Hooke's atom, between two solvable couplings

Two electrons in ℝ³ have H = ½(p₁² + p₂² + r₁² + r₂²) + V in oscillator units, with V = 8/r at distance r. In atomic units that is ω = 1/64. E is the lowest level with relative angular momentum 3 (a triplet) and an unexcited centre of mass.

Bounds are rounded outwards (lower ones down, upper ones up), and λ's fraction of the way between the solvable couplings is rounded down. Relative errors come from the printed numbers.

Write the state as f(r) times the free r³ exp(−r²/4). On f, H = 6 + K + V, and means ⟨…⟩ have the weight r⁸ exp(−r²/2). Here Krᵏ = k rᵏ − k(k + 7) rᵏ⁻². With V = λ/r and ε = E − 6, f = Σcₖrᵏ needs k(k + 7)cₖ = λcₖ₋₁ + (k − 2 − ε)cₖ₋₂, with c₀ = 1.

To end at degree 2 the series needs ε = 2, and then c₁ = (1/8)λ, c₂ = −1/9 + (1/144)λ² and c₃ = −(17/2160)λ + (1/4320)λ³. The largest zero of c₃, λ² = 34, λ ≈ 5.83095, gives the nodeless ground state f ≈ 1 + 0.7289r + 0.1250r².

To end at degree 3 the series needs ε = 3, and then c₁ = (1/8)λ, c₂ = −1/6 + (1/144)λ², c₃ = −(1/72)λ + (1/4320)λ³ and c₄ = 1/264 − (1/2112)λ² + (1/190080)λ⁴. The largest zero of c₄, λ² = 45 + √1305, λ ≈ 9.00693, gives likewise f ≈ 1 + 1.126r + 0.3967r² + 0.04404r³.

ε(λ) is concave, being a minimum of linear functions, and λ = 8 lies at least 0.68295 of the way from 5.83095 to 9.00693, so ε ≥ 2 + 0.68295 ≥ 2.6829. The two exact states, used as trial states, give the tangents 2 + 2.16905 × 0.32368 ≤ 2.7021 and 3 − 1.00693 × 0.30655 ≤ 2.6914, whose slopes are their means of 1/r. The chord can be rescaled. Give the first problem 0.32 of the relative kinetic energy and 0.308 of the trap, and the second the rest. They use 5.83095(0.32³ × 0.308)^¼ + 9.00693(0.68³ × 0.692)^¼ ≈ 7.9997 of λ, so ε ≥ (13/2)√(0.32 × 0.308) + (15/2)√(0.68 × 0.692) − 9/2 ≥ 2.6854.

At λ = 8 itself, take ε = 2.651, the best from a scan, and stop at degree 3, working with exact coefficients and rounding only for display:
f ≈ 1 + r + 0.29717r² + 0.024211r³
(K + V − 2.651)f ≈ 0.0002334r² + 0.008450r³.
Both are positive, so Barta gives ε ≥ 2.651.
With 3.154 and degree 2:
f ≈ 1 + r + 0.26922r²
(K + V − 3.154)f ≈ −0.0002222r − 0.3107r².
Their signs differ everywhere, so the mean energy is lower and ε ≤ 3.154.

⟨Krᵏ⟩ = 0 and ⟨r⟩ = μ = (128/35)√(2/π) ≈ 2.917978 give ⟨r²⟩ = 9, ⟨r³⟩ = 10μ, ⟨r⁴⟩ = 99, ⟨r⁵⟩ = 120μ and ⟨r⁶⟩ = 1287. So Barta's unrounded f has ⟨f²⟩ ≈ 59.270, mean 2.651 + 0.0378499 and variance 0.0001411. The series ends at degree 4 with one change of sign at λ ≈ 6.113, where the second level is therefore at least 4, and it rises with λ, so Temple subtracts 0.0001411/(4 − 2.6888499).

Against the estimate ε ≈ 2.68877575 from 14 powers:
method | ε | relative error
chord | ≥ 2.6829 | 0.22%
rescaled chord | ≥ 2.6854 | 0.13%
series of degree 3 | ≥ 2.651 | 1.4%
Temple | ≥ 2.688742 | 0.0013%
better tangent | ≤ 2.6914 | 0.098%
series of degree 2 | ≤ 3.154 | 17%
mean of Barta's f | ≤ 2.688850 | 0.0028%
Hence 8.688742 ≤ E ≤ 8.688850.